Casimir bounds for spins 2 on a polyhedron of 4 triangles, 4 quadrilaterals and 1 hexagon

All 10 sites have spin s = 2. H = Σ J Sᵢ·Sⱼ over 17 bonds:
J = 4 on 1–3, 2–3, 4–9, 4–10, 5–6, 5–7, 9–10
J = 3 on 1–2, 1–10, 6–7, 6–9
J = 1 on 2–8, 3–4, 4–5, 7–8, 8–9, 8–10
Bound E₀, the lowest of its 9,765,625 energies, by splitting H into solvable pieces.

Bounds are rounded outwards (lower ones down, upper ones up). Gaps, the slack and its shares come from the printed numbers.

If H is a sum of pieces, E₀ is at least the sum of their lowest eigenvalues. S(A) sums the spins on the sites A, so S(A)² = Σ s(s+1) + 2Σ Sᵢ·Sⱼ. Two such spins of sizes a and b, coupled to c (written a ⊗ b → c), have S(A)·S(B) = [c(c+1) − a(a+1) − b(b+1)]/2. Images are under (1 6)(2 7)(3 5)(9 10).

Minimizing each bond, E₀ ≥ −4×3×2×(2 + 1) − 7×4×2×(2 + 1) − 6×2×(2 + 1) = −276. That would need S₄·S(3,5,9,10) = −4×6 = −24, below its minimum −18.

A star is a site with some of its neighbours. A linear program shares the couplings among stars:
  S₉·S(4,6,8,10) ≥ −2×(8 + 1) = −18; likewise S₁₀·S(1,4,8,9)
  S₁·S(2,3,10) ≥ −2×(6 + 1) = −14; likewise S₆·S(5,7,9)
  S₂·S(1,3,8) ≥ −2×(6 + 1) = −14; likewise S₇·S(5,6,8)
  S₄·S(3,9,10) ≥ −2×(6 + 1) = −14; likewise S₄·S(5,9,10)
  S₉·S(4,6,10) ≥ −2×(6 + 1) = −14; likewise S₁₀·S(1,4,9)
  0.5 S₁·S(2,3) ≥ −0.5×2×(4 + 1) = −5; likewise S₆·S(5,7)
  0.5 S₂·S(1,3) ≥ −0.5×2×(4 + 1) = −5; likewise S₇·S(5,6)
  2.5 S₃·S(1,2) ≥ −2.5×2×(4 + 1) = −25; likewise S₅·S(6,7)
Pairs in several pieces get their full J: 2×1 + 2×0.5 = 3 on 1–2; 2.5 + 1 + 0.5 = 4 on 1–3, 2–3; 3×1 = 3 on 1–10; 4×1 = 4 on 4–9, 9–10 (and pairs equivalent by symmetry). So E₀ ≥ −2×18 − 2×14 − 2×14 − 2×14 − 2×14 − 2×5 − 2×5 − 2×25 = −218. No weights do better: ⟨Sᵢ·Sⱼ⟩ = −5 on 1–2, 1–3, 2–3, 4–9, 4–10, 5–6, 5–7, 6–7, 9–10; −4 on 1–10, 2–8, 3–4, 4–5, 6–9, 7–8, 8–9, 8–10 obeys all such inequalities at this energy. But it makes S(1,2,3)² = 18 + 2×(−3×5) = −12, below its minimum 0.

Adding triangles:
  S₈·S(2,7,9,10) ≥ −2×(8 + 1) = −18
  S₃·S(1,2,4) ≥ −2×(6 + 1) = −14; likewise S₅·S(4,6,7)
  1.5 S(1,2,3)² ≥ 0; likewise S(5,6,7)²
  2 S(4,9,10)² ≥ 0
  3 S₁·S₁₀ ≥ −3×2×(2 + 1) = −18; likewise S₆·S₉
Pairs in several pieces get their full J: 3 + 1 = 4 on 1–3, 2–3 (and pairs equivalent by symmetry). Subtract the squares' s(s+1) terms, 15×6 = 90. So E₀ ≥ −18 − 2×14 − 2×18 − 90 = −172. Bicliques such as S(1,4)·S(3,10) gain nothing.

Any state's mean energy bounds E₀ from above. A collinear state with 2, 4, 6, 7, 10 down frustrates 1–3, 4–10, 6–7, 8–9 and gives −5×16 − 3×12 − 5×4 + 4 + 12 + 2×16 = −88. In a coupled state Sᵢ acts as gᵢS(A) (projection theorem), with g = 1 at first. Joining A to B adds the energy K times the product S(A)·S(B), where K = Σ J gᵢgⱼ over the bonds between them:
  Align S(4,8) to 4: g = 1/2.
  S₂ with S₃, 2 ⊗ 2 → 2: product (6 − 6 − 6)/2 = −3, K = 4, energy −12; g scales by 1/2 and 1/2.
  S(2,3) with S₁₀, 2 ⊗ 2 → 4: product (20 − 6 − 6)/2 = 4, K = 0, energy 0; g scales by 1/2 and 1/2.
  S₅ with S₇, 2 ⊗ 2 → 2: product (6 − 6 − 6)/2 = −3, K = 4, energy −12; g scales by 1/2 and 1/2.
  S₁ with S(2,3,10), 2 ⊗ 4 → 2: product (6 − 6 − 20)/2 = −10, K = 3×(1/4) + 4×(1/4) + 3×(1/2) = 3.25, energy −32.5; g scales by (6 − 10)/6 = −2/3 and 5/3.
  S(1,2,3,10) with S(4,8), 2 ⊗ 4 → 2: product (6 − 6 − 20)/2 = −10, K = 2×1×(5/12)×(1/2) + 4×(1/2)×(5/6) + 1×(1/2)×(5/6) = 2.5, energy −25; g scales by (6 − 10)/6 = −2/3 and 5/3.
  S(1,2,3,4,8,10) with S₆, 2 ⊗ 2 → 4: product (20 − 6 − 6)/2 = 4, K = 0, energy 0; g scales by 1/2 and 1/2.
  S(1,2,3,4,6,8,10) with S₉, 4 ⊗ 2 → 2: product (6 − 20 − 6)/2 = −10, K = 4×(5/12) + 3×(1/2) + 1×(5/12) + 4×(−5/18) = 89/36, energy −445/18; g scales by (20 − 10)/6 = 5/3 and −2/3.
  S(1,2,3,4,6,8,9,10) with S(5,7), 2 ⊗ 2 → 0: product (0 − 6 − 6)/2 = −6, K = 2×1×(1/2)×(25/36) + 4×(1/2)×(5/6) + 3×(1/2)×(5/6) = 65/18, energy −65/3.
So E₀ ≤ −2×12 − 32.5 − 25 − 445/18 − 65/3 = −1151/9, with S = 0.

method | certified E₀ | relative gap to −134.23
17 bonds | ≥ −276.00 | 106%
+ 68 stars | ≥ −218.00 | 62%
+ 4 triangles | ≥ −172.00 | 28%
+ 5 bicliques | ≥ −172.00 | 28%
+ mixtures of S(A)², S(B)², S(A)·S(B) (0.7 s) | ≥ −145.11 | 8.1%
SDP, ⟨O†O⟩ ≥ 0 for O linear in the spins (25 moments, <0.1 s) | ≥ −161.16 | 20%
SDP, O quadratic (560 moments, 0.3 s) | ≥ −137.90 | 2.7%
collinear | ≤ −88.00 | 34%
coupled | ≤ −127.88 | 4.7%
matrix-product state (80 multiplets kept, S = 1, 2 s) | ≤ −134.23 | 0

Uncertified ⟨Sᵢ·Sⱼ⟩, averaged over images, in the matrix-product state (coupled state in brackets): −1.00 (−2.50) on 1–2, −3.37 (−2.50) on 1–3, −4.56 (−5.00) on 1–10, −3.49 (−3.00) on 2–3, −3.71 (−2.08) on 2–8, −2.51 (−2.08) on 3–4, −3.14 (−4.17) on 4–9, −1.66 (−4.17) on 8–9, −1.28 (2.78) on 9–10. The last split's slack, −134.23 + 172 = 37.77, divides among its pieces by how far their means in that state (from unrounded correlations) exceed their minima:
piece | mean | minimum | share with images
S₃·S(1,2,4) | −9.4 | −14 | 24%
3 S₁·S₁₀ | −13.7 | −18 | 23%
S₈·S(2,7,9,10) | −10.7 | −18 | 19%
1.5 S(1,2,3)² | 3.4 | 0 | 18%
2 S(4,9,10)² | 5.8 | 0 | 15%
Rounding makes the shares total 99%.